Counting the levels of He⁺ beside an antiproton under −32/225 at R = 30

An electron in ℝ³ has H = −½Δ − 2/r_A + 1/r_B in atomic units, with A and B fixed 30 apart. How many states, not counting spin, lie below E = −32/225?

Intervals for energies are rounded outwards (lower ends down, upper ends up). The percentage comes from the printed numbers.

The united atom, of charge 1, has n < 15/8 there, or 1 states. Separate atoms, each shifted by the other charge over R, have 1 + 4 + 9 = 14 on A under −79/450. The classical phase space holds 12.9. None of this is a proof.

With ξ = (r_A+r_B)/30, η = (r_B−r_A)/30 and axial angular momentum ±m, 2r_Ar_B(H + 32/225) splits into
X = −∂(ξ²−1)∂ + m²/(ξ²−1) + 64(ξ²−1) − 30ξ and Y = −∂(1−η²)∂ + m²/(1−η²) + 64(1−η²) − 90η.
Its positive prefactor keeps the number of negative directions, so each pair of eigenvalues with αᵢ + βⱼ < 0 is one level under −32/225, whose united-atom name has l = j+m and n = i+l+1. On Laguerre and Legendre series X and Y are diagonal plus squares. Dropping all squares gives αᵢ ≥ 16(2i+m+1) − m²/4 − 31.640625 and βⱼ ≥ l(l+1) − 90. Keeping the squares among the first N and L coefficients raises these floors, and setting the other coefficients to zero gives ceilings. That brackets the number of levels at each m:
N | L | m=0 | m=1 | m=2 | m≥3 | states | time
0 | 0 | 0–28 | 0–19 | 0–13 | 0–11 | 0–114 | 1 ms
2 | 3 | 2–21 | 1–12 | 0–7 | 0–4 | 4–67 | 5 ms
3 | 5 | 4–15 | 2–7 | 1–4 | 0–1 | 10–39 | 6 ms
4 | 7 | 5–11 | 3–4 | 1 | 0 | 13–21 | 7 ms
5 | 9 | 6–7 | 3 | 1 | 0 | 14–15 | 7 ms
6 | 12 | 6 | 3 | 1 | 0 | 14 | 8 ms

Here are the eigenvalues, each certified to a unit in its last place, and the last β with which each α has a negative sum. All of them grow with m, so the first empty m ends the list.
m = 0: α = −14.9, 17.4, 53.3, 92.5, …; β = −69.9, −31.1, 4.6, 36.8, …. −14.9 pairs up to 4.6 (1sσ to 3dσ); 17.4 pairs up to −31.1 (2sσ, 3pσ); 53.3 pairs up to −69.9 (3sσ).
m = 1: α = 0.3, 34.5, 72.1, …; β = −49.6, −12.3, 21.7, …. 0.3 pairs up to −12.3 (2pπ, 3dπ); 34.5 pairs up to −49.6 (3pπ).
m = 2: α = 15.5, 51.5, …; β = −29.1, 6.7, …. 15.5 pairs up to −29.1 (3dδ).
m = 3: α = 30.7, …; β = −8.4, …. No sum is negative.
That makes exactly 6 + 2×(3 + 1) = 14 states.

Compared with the united atom, 2pσ, 2sσ, 2pπ, 3pπ, 3pσ, 3dσ, 3dδ, 3sσ and 3dπ have sunk below −32/225. The last level in is 3dσ, in [−0.184, −0.183], and the first out is 4sσ, in [−0.100, −0.099]. Phase space was 7.9% too low.

At R = 15, X's last terms become 16(ξ²−1) − 15ξ, and Y's 16(1−η²) − 45η.
m = 0: α = −7.9, 8.4, 28.1, 50.6, …; β = −33.3, −10.9, 9.0, …. −7.9 pairs up to −10.9 (1sσ, 2pσ); 8.4 pairs up to −10.9 (2sσ, 3pσ); 28.1 pairs up to −33.3 (3sσ).
m = 1: α = −0.7, 17.4, 38.6, …; β = −21.3, −0.1, 18.3, …. −0.7 pairs up to −0.1 (2pπ, 3dπ); 17.4 pairs up to −21.3 (3pπ).
m = 2: α = 6.5, 26.4, …; β = −9.0, 11.1, …. 6.5 pairs up to −9.0 (3dδ).
m = 3: α = 13.8, …; β = 3.8, …. No sum is negative.
That makes exactly 5 + 2×(3 + 1) = 13 states. From R = 30, the list loses 3dσ.

At R = 60, X's last terms become 256(ξ²−1) − 60ξ, and Y's 256(1−η²) − 180η.
m = 0: α = −28.9, 35.4, 103.5, 175.1, …; β = −143.7, −72.6, −5.1, 58.6, …. −28.9 pairs up to −5.1 (1sσ to 3dσ); 35.4 pairs up to −72.6 (2sσ, 3pσ); 103.5 pairs up to −143.7 (3sσ).
m = 1: α = 2.3, 68.5, 138.4, …; β = −107.2, −37.9, 27.8, …. 2.3 pairs up to −37.9 (2pπ, 3dπ); 68.5 pairs up to −107.2 (3pπ).
m = 2: α = 33.4, 101.6, …; β = −70.7, −3.1, …. 33.4 pairs up to −70.7 (3dδ).
m = 3: α = 64.6, …; β = −34.0, …. No sum is negative.
That makes exactly 6 + 2×(3 + 1) = 14 states.